14 particles with the Riesz repulsion 1/r² in a periodic 3D cell

14 identical classical particles lie in a periodic cell of volume 14, which is the primitive cell of an fcc lattice. They and their images interact by v(r) = 1/r², in a uniform neutralizing background. Enclose e₀, the least value of the energy per particle e.

Bounds, including those on the frustration, are rounded outwards (lower ones down, upper ones up). Gaps come from the printed bounds.

The edges are 2.705, 2.705, 2.705, and the wave exp(2πik·x) with indices (n₁ n₂ n₃) has k² = q/14.637, where q = 3n₁² + 3n₂² + 3n₃² − 2n₁n₂ − 2n₁n₃ − 2n₂n₃. Take Ewald's split v = s + w with s = ∫ exp(−τr²) dτ over τ > π, and let a hat denote the Fourier transform. Then e = b + ½ Σ s(r) + ½ Σ m ŵ(k). The first sum is over a particle's partners and images, averaged over particles, and the second over k ≠ 0, with m = |Σ exp(2πik·x)|²/196. The constant is b = [−ŝ(0) − w(0)]/2 = −4.71239. Both sums are nonnegative, so e₀ ≥ −4.713.

A Bravais lattice fits if its reciprocal basis has integer indices with determinant ±14. The best found are:
basis | q | first three r (partners) | ½ Σ s | ½ Σ m ŵ | e, at most
(2 2 2) (1 −1 −2) (2 −1 1) | 12, 20, 20 | 1.023 (6), 1.252 (6), 1.617 (6) | 0.1217 | 0.1179 | −4.4727
(2 0 0) (1 1 3) (1 2 −1) | 12, 19, 20 | 1.023 (6), 1.143 (2), 1.353 (4) | 0.1242 | 0.1202 | −4.4679
(1 0 2) (2 −1 0) (2 3 2) | 11, 19, 19 | 0.927 (2), 0.966 (2), 1.159 (2) | 0.157 | 0.146 | −4.409
(1 0 2) (2 2 0) (0 3 1) | 11, 16, 24 | 0.864 (2), 1.076 (2), 1.11 (2) | 0.178 | 0.155 | −4.379
The best of 304 numerical descents is lower by 0.0255. A particle's nearest partners average 1.14 at 1.03, 1.14 at 1.04, 2.29 at 1.06–1.07, 2.29 at 1.10, 0.57 at 1.15 and 1.14 at 1.16, and its verified energy gives e₀ ≤ −4.4982.

Following Delsarte and Yudin, move a function g(x) = Σ g_k cos(2πk·x)/14 from the first sum to the second. Both stay nonnegative if g lies below s summed over images and g_k ≥ −ŵ(k), and the bound rises by [g₀ − g(0)]/2. Linear programs find g, and Taylor bounds on boxes prove the inequality. Gaps are relative to the 0.214 between b and the upper bound. Unused waves have g_k = 0, so their ½ Σ m ŵ is dropped, which is listed for the best trial on the same scale. The relaxed (dual) optimum can give an unused wave an impossible m ≤ −0.002, and the first with k² < 5.5 is named.
q up to | waves | lower bound | gap | dropped | violated | seconds
4 | 14 | −4.654 | 73% | 47% | m(2 1 1) = −0.20 | 0.1
8 | 26 | −4.628 | 61% | 40% | m(2 2 2) = −0.11 | 0.1
16 | 64 | −4.607 | 51% | 29% | m(3 3 2) = −0.13 | 0.2
35 | 228 | −4.5371 | 18% | 0.16% | m(4 3 3) = −0.051 | 0.5
52 | 410 | −4.5349 | 17% | under 0.1% | m(5 5 4) = −0.039 | 0.9
68 | 608 | −4.5346 | 17% | under 0.1% | – | 1.5
So −4.5346 ≤ e₀ ≤ −4.4982.

Some waves of the best certificate, with m averaged over those related by symmetry (uncertified; 0 means zero within the solvers' tolerance):
indices | number | q | k | ŵ | ŵ + g_k | m, relaxed | m, trial
(1 1 1) | 8 | 3 | 0.453 | 1.78 | 1.63 | 0 | 0.0010
(1 1 0) | 6 | 4 | 0.523 | 1.14 | 0.978 | 0 | 9×10⁻⁵
(2 1 1) | 12 | 8 | 0.739 | 0.271 | 0.125 | 0 | 0.0094
(2 2 1) | 24 | 11 | 0.867 | 0.108 | 0 | 0.0063 | 0.014
(2 2 2) | 8 | 12 | 0.905 | 0.0806 | 0 | 0.0055 | 0.0055
(2 2 0) | 6 | 16 | 1.046 | 0.0264 | 0 | 0.20 | 0.039
(3 2 2) | 24 | 19 | 1.139 | 0.0118 | 0 | 0.27 | 0.31
(3 2 1) | 24 | 20 | 1.169 | 0.00911 | 0 | 0.19 | 0.16
(3 3 2) | 24 | 24 | 1.280 | 0.00326 | 0 | 0.014 | 0.0012
Over all waves, and from unrounded values, the trial's ½ Σ (ŵ + g_k) m is 51% of the gap, with 19% from (2 1 1), and its pairs' s − g is the rest.

The infinite fcc crystal has e = −4.53718. This cell provably frustrates it, by between 0.0025 and 0.039 per particle.